Density-matrix conditions for a 12-site piece of the triangular lattice in the attractive Hubbard model

The sites, with one orbital each, lie on a triangular grid:

   1   2   3   4
 5       6       7
   8   9      10  11
                12

The 15 nearest-neighbour bonds are 1–2–3–4, 8–9, 10–11–12, 1–5, 2–6, 3–6, 4–7, 5–8, 6–9, 7–10, 7–11 and 10–12. The Hamiltonian is H = −t Σ hᵢⱼ + Σ εᵢnᵢ + U Σ nᵢ↑nᵢ↓, where hᵢⱼ = Σσ (c†ᵢσ cⱼσ + h.c.) hops along a bond. Here t = −1 and U = −6, so energies are in units of |t|. The site energy εᵢ is 3 on site 3, and 0 elsewhere.

We bound E₀, the lowest energy of this finite lattice model with 14 electrons and any spin, by minimizing ⟨H⟩ under conditions that every two-electron density matrix obeys. The dual solutions are verified in interval arithmetic.

Bounds are rounded outwards (lower ones down, upper ones up). Gaps, gains and their percentages come from the printed numbers.

The one-electron levels are −2, −1.813, −1.124, −1 (twice), −0.687, 0.361, 0.839, 1, 1.791, 2.628 and 4.003, so 14 free electrons close a shell below a gap of 0.478. The best determinant found gives E₀ ≤ −45.837 and a Lanczos vector of spin 0 over 627,264 determinants gives E₀ ≤ −47.137, a correlation energy of 1.300.

Averaged over spin rotations and the four permutations of the sites that preserve H, the one- and two-electron density matrices have 2169 distinct entries, which fix ⟨H⟩ and are tied by ⟨Σnᵢ⟩ = 14 and ⟨c†c(Σnᵢ − 14)⟩ = 0. Condition D asks for ⟨A†A⟩ ≥ 0 for every combination A of products cc, which gives blocks of 78 singlet and 66 triplet pairs. Alone, it lets all 91 electron pairs take the ground state of two electrons with the one-body terms divided by 13. That energy is at least −6.0106 for a singlet and −0.2934 for a triplet, so E₀ ≥ 91×(−6.0106) = −546.9646. This puts 4.45 electrons in one orbital.

Q does the same for c†c†, and G for c†c less a constant, with 144 charge and 144 spin operators. T1 and T2 ask for ⟨A†A + AA†⟩ ≥ 0 with A made of ccc or of c†cc, in which three-electron terms cancel. Here their terms lie on at most two sites or on one of the 18 connected triples. Symmetry splits the blocks further.

conditions | largest block | seconds | E₀ ≥ | gap/correlation energy
DQ | 43 | 2.8 | −280.114 | 17921%
DG | 74 | 6.0 | −47.983 | 65%
DQG | 74 | 7.1 | −47.609 | 36%
DQG + T1 | 85 | 9.6 | −47.528 | 30%
DQG + T2 terms within a bond | 74 | 8.9 | −47.576 | 34%
DQG + T2 terms on any two sites | 206 | 13 | −47.338 | 15%
DQG + T1 + T2 | 263 | 23 | −47.263 | 9.7%

The optima found violate the missing conditions by these lowest eigenvalues, for A with a unit vector of coefficients over distinct products of spin orbitals.

optimum | Q (singlet, triplet) | G (charge, spin) | T1 (spin ½, 3/2) | T2 (spin ½, 3/2)
D | −3.3, −3.3 | −26, −27 | −5.1, −5.1 | −27, −27
DQ | imposed | −3.9, −4.5 | −0.43, −0.41 | −4.5, −4.5
DG | −0.25, −0.078 | imposed | −0.14, −0.052 | −0.19, −0.14
DQG | imposed | imposed | −0.062, −0.010 | −0.064, −0.041
DQG + T1 | imposed | imposed | imposed | −0.051, −0.038

A most violated T2 operator at the DQG optimum has 3%, 90% and 7% of its weight on one, two and three sites. Of the 0.346 that T1 and T2 gain together, T1 alone brings 23% and T2 within bonds 10%. Taking one block out of DQG lowers its unrounded bound by 232.302 for G's spin block, 0.115 for G's charge block, 0.101 for D's singlets, 0.087 for Q's singlets, 0.009 for Q's triplets and 0.002 for D's triplets. Some of the uncertified optimal moments compare with the symmetry-averaged trial state's as follows.

moment | DQ | DQG | all five | trial state
⟨n₁⟩ | 1.181 | 0.978 | 0.974 | 0.943
⟨n₂⟩ | 1.182 | 1.316 | 1.361 | 1.393
⟨n₃⟩ | 0.894 | 0.080 | 0.074 | 0.067
⟨n₄⟩ | 1.151 | 1.667 | 1.562 | 1.556
⟨n₅⟩ | 1.182 | 1.125 | 1.157 | 1.174
⟨n₁↑n₁↓⟩ | 3.861 | 0.431 | 0.427 | 0.412
⟨n₂↑n₂↓⟩ | 3.855 | 0.604 | 0.625 | 0.643
⟨n₃↑n₃↓⟩ | 4.865 | 0.012 | 0.008 | 0.006
⟨n₄↑n₄↓⟩ | 3.966 | 0.802 | 0.745 | 0.743
⟨n₅↑n₅↓⟩ | 3.858 | 0.507 | 0.520 | 0.530
⟨h₁₂⟩ | −0.087 | −0.798 | −0.776 | −0.760
⟨h₁₅⟩ | −0.085 | −0.838 | −0.817 | −0.807
⟨h₂₃⟩ | −0.076 | −0.288 | −0.304 | −0.303
⟨h₂₆⟩ | −0.088 | −0.590 | −0.537 | −0.478
⟨h₃₄⟩ | −0.074 | −0.447 | −0.422 | −0.389
⟨S₁·S₂⟩ | −0.004 | −0.037 | −0.040 | −0.040
⟨S₁·S₅⟩ | −0.004 | −0.038 | −0.041 | −0.043
⟨S₂·S₃⟩ | −0.003 | −0.010 | −0.011 | −0.012
⟨S₂·S₆⟩ | −0.004 | −0.023 | −0.024 | −0.021
natural occupation 6 | 1.206 | 1.633 | 1.634 | 1.627
natural occupation 7 | 1.136 | 1.341 | 1.258 | 1.206
natural occupation 8 | 1.122 | 0.893 | 0.929 | 1.002
natural occupation 9 | 1.122 | 0.571 | 0.593 | 0.568

As the electron number N varies, the first three rungs give these lower bounds.

N | best determinant | trial spin | E₀ ≤ | DQ | DG | DQG | last gap/correlation energy
10 | −33.627 | 0 | −34.988 | −270.817 | −35.520 | −35.490 | 37%
11 | −35.229 | 1/2 | −36.618 | −330.054 | −38.821 | −38.776 | 155%
12 | −40.128 | 0 | −41.451 | −393.001 | −42.030 | −41.928 | 36%
13 | −41.406 | 1/2 | −42.810 | −333.752 | −45.093 | −44.813 | 143%
14 | −45.837 | 0 | −47.137 | −280.114 | −47.983 | −47.609 | 36%
15 | −47.115 | 1/2 | −48.461 | −232.448 | −50.749 | −50.343 | 140%
16 | −51.318 | 0 | −52.797 | −190.776 | −53.417 | −52.977 | 12%